An electron and a repulsive charge in a hard sphere with a rhombic field

In atomic units and without spin, H = ½p² + 1/r + 0.5(x² − y²) in the continuum ball r < 2, with ψ = 0 at its wall. Enclose E, the lowest level with L_z ≡ 1 mod 2, even parity in y and odd parity in z. Levels are counted within that sector.

Bounds are rounded outwards (lower ones and floors down, upper ones up). Gaps come from the printed numbers.

Split off U = 0.5(x² − y²), which is at least −2 in the ball. The rest separates, and local energies bound its first levels:
level | orbital (m) | at least | with U = −2
1 | 3d (1) | 4.961 | 2.961
2 | 5g (1) | 9.087 | 7.087
3 | 5g (3) | 9.087 | 7.087
4 | 4d (1) | 11.351 | 9.351

Try f = r²(2 − r)Y(2, 1), where Y(ℓ, m) are normalized spherical harmonics with Condon–Shortley signs, taken real and going as cos mφ.
  (x² − y²)Y(2, 1) = r²[(2/7)Y(2, 1) + (√42/21)Y(4, 3) − (√6/21)Y(4, 1)], and ⟨r²⟩ = 112/55.
With ⟨½p²⟩ = 9/2 and ⟨1/r⟩ = 3/4, E ≤ 4.5 + 0.75 + 16/55 ≤ 5.541, and the variance is 8.172. Temple's bound E ≥ ⟨H⟩ − variance/(ρ − ⟨H⟩) needs a floor ρ under level 2 but above ⟨H⟩, and 7.087 is one.

To raise it, replace U by sU − 2(1 − s), so that every level rises with s. A floor ρ for one level then stays valid at larger s. There, each negative root of (H − ρ)v = μ(H − ρ)²v in a basis gives a floor ρ + 1/μ for one of the levels below (Lehmann). With 168 polynomials, and each s chosen beforehand from their Ritz values:
s | floor used | new floors, from level 1 | seconds, given the matrices
0.9 | 9.351 for level 4 | 4.972, 8.761, 9.230 | 0.008
1 | 9.230 for level 3 | 5.192, 8.945 | 0.007
With ρ = 8.945 as the floor for level 2, the single function f gives E ≥ 5.5409 − 8.172/3.404 ≥ 3.1. Two orthogonal functions, each normalized, do better:
function | row of H | row of H² | coefficient
r²(2 − r)Y(2, 1) | 5.5409, 1.5528 | 38.874, 52.508 | 30
r²(2 − r)(r − 7/5)Y(2, 1) | 1.5528, 13.2222 | 52.508, 278.163 | −7
That mixture has ⟨H⟩ ≈ 4982.5218/949 ≈ 5.2503, ⟨H²⟩ ≈ 26563.227/949 ≈ 27.991 and variance 0.425, so 5.13 ≤ E ≤ 5.26.

Lehmann's lower bound is Temple's for the best mixture. Here it and Ritz's upper bound use polynomials in r, x, y and z that vanish at the wall, and Δ ≈ 3.75 is the distance to level 2.
degree | functions | Lehmann from 7.087 | Lehmann from 8.945 | Ritz | gap/Δ | seconds, given the matrices
3 | 1 | 0.2 | 3.1 | 5.6 | 0.67 | 0.003
4 | 2 | 5.03 | 5.139 | 5.239 | 0.027 | 0.003
5 | 5 | 5.121 | 5.169 | 5.203 | 0.0091 | 0.003
6 | 8 | 5.1906 | 5.19213 | 5.19306 | 2.5e-4 | 0.003
7 | 14 | 5.1916 | 5.19253 | 5.19292 | 1.0e-4 | 0.003
9 | 30 | 5.1928412 | 5.1928447 | 5.1928468 | 5.6e-7 | 0.003

The best function has ⟨x² − y²⟩ ≈ 0.410 (f has 0.582), and its largest weights are 0.9939 on Y(2, 1), 0.0055 on Y(4, 3), 5.1e-4 on Y(4, 1), 1.1e-5 on Y(6, 5) and 4.9e-7 on Y(6, 1) (uncertified).

Scaling the applied field:
factor | steps in s | level 2's floor before | after | lower | upper
0.1 | 0 | 8.887 | 8.887 | 4.98720 | 4.98721
0.3 | 1 | 8.487 | 9.049 | 5.03653 | 5.03654
0.7 | 1 | 7.687 | 8.992 | 5.12898 | 5.12899
1 | 2 | 7.087 | 8.945 | 5.19284 | 5.19285
1.3 | 2 | 6.487 | 8.538 | 5.25196 | 5.25197